One electron on the bare nuclei of C₇H₅N (SMILES N#Cc1ccccc1)

The 13 nuclei of C₇H₅N are fixed by this idealized Z-matrix, in bohr and degrees:
N1
C2 N1 2.2
C3 C2 2.7 N1 180
C4 C3 2.65 C2 120
C5 C4 2.65 C3 120 C2 180
C6 C5 2.65 C4 120 C3 0
C7 C6 2.65 C5 120 C4 0
C8 C7 2.65 C6 120 C5 0
H9 C4 2.05 C3 121 C2 0
H10 C5 2.05 C4 120 C3 180
H11 C6 2.05 C5 120 C4 180
H12 C7 2.05 C6 120 C5 180
H13 C8 2.05 C3 121 C2 0
One nonrelativistic electron in ℝ³ has H = −½Δ − Σ Zᵢ/rᵢ in atomic units. We enclose the deepest levels of this ion, C₇H₅N⁵³⁺.

Bounds are rounded outwards (lower ones down, upper ones up). Percentages come from the printed numbers.

Near a nucleus Z, the other 12 attract by Φ + U₁ + U₂ + …, where the multipole Uₗ has the angular mean square (Mₗrˡ)²/(2l+1), so M₁ is the field. Its 1s level should be near e = −Z²/2 − Φ. Distances are shown rounded, but all sums use them unrounded.
N1: Φ = 6/2.2 + 6/4.9 + 2×6/6.63 + 2×6/9.17 + 6/10.2 + 2×1/6.64 + 2×1/10.7 + 1/12.25 ≈ 8.227, so e ≈ −32.727. The fields, 1.2 from C2, 0.25 from C3, 0.14 from C4, 0.14 from C8 and 8 more, combine to M₁ = 2.00; M₂ = 0.673 and M₃ = 0.273.
C2: Φ = 7/2.2 + 6/2.7 + 2×6/4.63 + 2×6/7.06 + 6/8 + 2×1/5.09 + 2×1/8.71 + 1/10.05 ≈ 11.166, so e ≈ −29.166. The fields, 1.4 from N1, 0.82 from C3, 0.28 from C4, 0.28 from C8 and 8 more, combine to M₁ = 0.263; M₂ = 1.08 and M₃ = 0.174.
C3: Φ = 7/4.9 + 6/2.7 + 2×6/2.65 + 2×6/4.59 + 6/5.3 + 2×1/4.10 + 2×1/6.45 + 1/7.35 ≈ 12.859, so e ≈ −30.859. The fields, 0.85 from C4, 0.85 from C8, 0.82 from C2, 0.29 from N1 and 8 more, combine to M₁ = 0.512; M₂ = 0.615 and M₃ = 0.287.
C4 and C8: Φ = 7/6.63 + 6/4.63 + 2×6/2.65 + 2×6/4.59 + 6/5.3 + 1/2.05 + 1/4.08 + 1/6.45 + 1/7.35 + 1/6.46 ≈ 11.804, so e ≈ −29.804. The fields at C4, 0.85 from C3, 0.85 from C5, 0.28 from C6, 0.28 from C8 and 8 more, combine to M₁ = 1.41; M₂ = 0.545 and M₃ = 0.238.
C5 and C7: Φ = 7/9.17 + 6/7.06 + 2×6/4.59 + 2×6/2.65 + 6/5.3 + 1/4.06 + 1/2.05 + 1/4.08 + 1/6.45 + 1/7.35 ≈ 11.159, so e ≈ −29.159. The fields at C5, 0.85 from C4, 0.85 from C6, 0.28 from C3, 0.28 from C7 and 8 more, combine to M₁ = 1.52; M₂ = 0.506 and M₃ = 0.242.
C6: Φ = 7/10.2 + 6/8 + 6/5.3 + 2×6/4.59 + 2×6/2.65 + 2×1/6.43 + 2×1/4.08 + 1/2.05 ≈ 11.000, so e ≈ −29.000. The fields, 0.85 from C5, 0.85 from C7, 0.28 from C4, 0.28 from C8 and 8 more, combine to M₁ = 1.53; M₂ = 0.500 and M₃ = 0.239.

Cutting space into disjoint balls and their exterior, with Neumann conditions, lowers every level. For a nucleus alone in a ball of radius d, the slopes of hydrogen's regular s and p solutions at Zd give floors, in units of Z²: N (d = 0.8) has its first two levels above −0.503×49 and −0.181×49; C (d = 0.9) has its first two levels above −0.504×36 and −0.183×36; H (d = 0.6) has no level under −2.557. In C3's ball the others attract by at most Σ Z/(distance − 0.9) ≈ 7/4 + 6/1.8 + 2×6/1.75 + 2×6/3.69 + 6/4.4 + 2×1/3.20 + 2×1/5.55 + 1/6.45, which rounds up to 17.7. The exterior's potential is harmonic, so it is lowest on some ball's surface. For each ball, here are that attraction, the floors under its first two levels, and the floor under the potential on its surface.
ball | others | first | second | surface
N1 | 10.6 | −35.3 | −19.5 | −19.4
C2 | 15.6 | −33.8 | −22.2 | −22.3
C3 | 17.7 | −35.9 | −24.3 | −24.4
C4, C8 | 16.0 | −34.2 | −22.6 | −22.7
C5, C7 | 15.2 | −33.4 | −21.8 | −21.9
C6 | 15.0 | −33.2 | −21.6 | −21.7
H9 (the worst H) | 13.7 | −16.3 | – | −15.4
So at most 8 levels lie under ρ = −24.4, set by C3's surface, and the ground energy is at least −35.9, against −1458 for the united atom.

With that count, Temple's lower bound lies about σ²/(−24.4 − e) under the energy of a trial function with variance σ². A plain 1s has σ² ≈ M₁²/Z² + 9M₂²/2Z⁴ + 45M₃²/Z⁶. The factor 1 + Σ Uₗ(1/(lZ²) + r/((l+1)Z)), over l ≤ L, cancels those multipoles and gains about 9M₁²/4Z⁴ + 15M₂²/2Z⁶ + 525M₃²/8Z⁸.
N1: σ² ≈ 2.00²/49 + 0.673²/534 + 0.273²/2614 ≈ 0.083, and with every remainder bounded it is at most 0.083, costing 0.083/8.33 = 0.010. Polarizing gains 0.0037 + 2.9×10⁻⁵ + 8.5×10⁻⁷, and leaves σ² ≤ 0.0015, 0.00018, 0.00013 for L = 1, 2, 3.
C2: σ² ≈ 0.263²/36 + 1.08²/288 + 0.174²/1037 ≈ 0.0060, and with every remainder bounded it is at most 0.0063, costing 0.0063/4.77 = 0.0013. Polarizing gains 0.00012 + 0.00019 + 1.2×10⁻⁶, and leaves σ² ≤ 0.0043, 7.4×10⁻⁵, 4.8×10⁻⁵ for L = 1, 2, 3.
C3: σ² ≈ 0.512²/36 + 0.615²/288 + 0.287²/1037 ≈ 0.0087, and with every remainder bounded it is at most 0.0088, costing 0.0088/6.46 = 0.0014. Polarizing gains 0.00046 + 6.1×10⁻⁵ + 3.2×10⁻⁶, and leaves σ² ≤ 0.0015, 9.8×10⁻⁵, 9.5×10⁻⁶ for L = 1, 2, 3.
C4 and C8: σ² ≈ 1.41²/36 + 0.545²/288 + 0.238²/1037 ≈ 0.056, and with every remainder bounded it is at most 0.057, costing 0.057/5.40 = 0.011. Polarizing gains 0.0035 + 4.8×10⁻⁵ + 2.2×10⁻⁶, and leaves σ² ≤ 0.0014, 0.00019, 0.00011 for L = 1, 2, 3.
C5 and C7: σ² ≈ 1.52²/36 + 0.506²/288 + 0.242²/1037 ≈ 0.065, and with every remainder bounded it is at most 0.066, costing 0.066/4.76 = 0.014. Polarizing gains 0.0040 + 4.1×10⁻⁵ + 2.3×10⁻⁶, and leaves σ² ≤ 0.0013, 0.00022, 0.00015 for L = 1, 2, 3.
C6: σ² ≈ 1.53²/36 + 0.500²/288 + 0.239²/1037 ≈ 0.066, and with every remainder bounded it is at most 0.067, costing 0.067/4.60 = 0.015. Polarizing gains 0.0041 + 4.0×10⁻⁵ + 2.2×10⁻⁶, and leaves σ² ≤ 0.0013, 0.00022, 0.00015 for L = 1, 2, 3.

Lehmann's method treats the 8 functions together: if (H−λ)(H−ρ) is negative on the span of m of them, m levels lie between λ and ρ. Terms between sites are bounded by Cauchy–Schwarz. This and Ritz's upper bounds take 1.3 s of interval arithmetic. The table has each level's enclosure without polarization, its widths before rounding as L grows, and the best enclosure.
level | near | L=0 | widths at L=1, 2, 3 | best | width/Φ
1 | N1 | [−32.7375, −32.7274] | 0.0002, 2×10⁻⁵, 1×10⁻⁵ | [−32.73131, −32.73129] | 0.0002%
2 | C3 | [−30.8609, −30.8594] | 0.0002, 2×10⁻⁵, 2×10⁻⁶ | [−30.860022, −30.860019] | 2×10⁻⁵%
3 | C4/C8 | [−29.815, −29.803] | 0.0002, 4×10⁻⁵, 2×10⁻⁵ | [−29.80714, −29.80711] | 0.0003%
4 | C4/C8 | [−29.815, −29.803] | 0.0002, 4×10⁻⁵, 2×10⁻⁵ | [−29.80714, −29.80711] | 0.0003%
5 | C2 | [−29.1726, −29.1661] | 0.0009, 2×10⁻⁵, 1×10⁻⁵ | [−29.16652, −29.16650] | 0.0002%
6 | C5/C7 | [−29.173, −29.158] | 0.0003, 6×10⁻⁵, 4×10⁻⁵ | [−29.16280, −29.16275] | 0.0004%
7 | C5/C7 | [−29.173, −29.158] | 0.0003, 5×10⁻⁵, 4×10⁻⁵ | [−29.16279, −29.16274] | 0.0004%
8 | C6 | [−29.015, −28.999] | 0.0003, 5×10⁻⁵, 4×10⁻⁵ | [−29.00389, −29.00384] | 0.0005%

C5 and C7, 4.59 apart, have an element of H − e of at most 4×10⁻⁶ between their functions. Levels 6 and 7 aren't resolved, and differ by at most 6.0×10⁻⁵. The C levels spread over at least 1.85, from C3 up to C6. To more digits C6's e is in [−28.9997378, −28.9997377], so level 8 lies between 0.00410 and 0.00416 below it. The balls' −35.9 was 9.7% too low.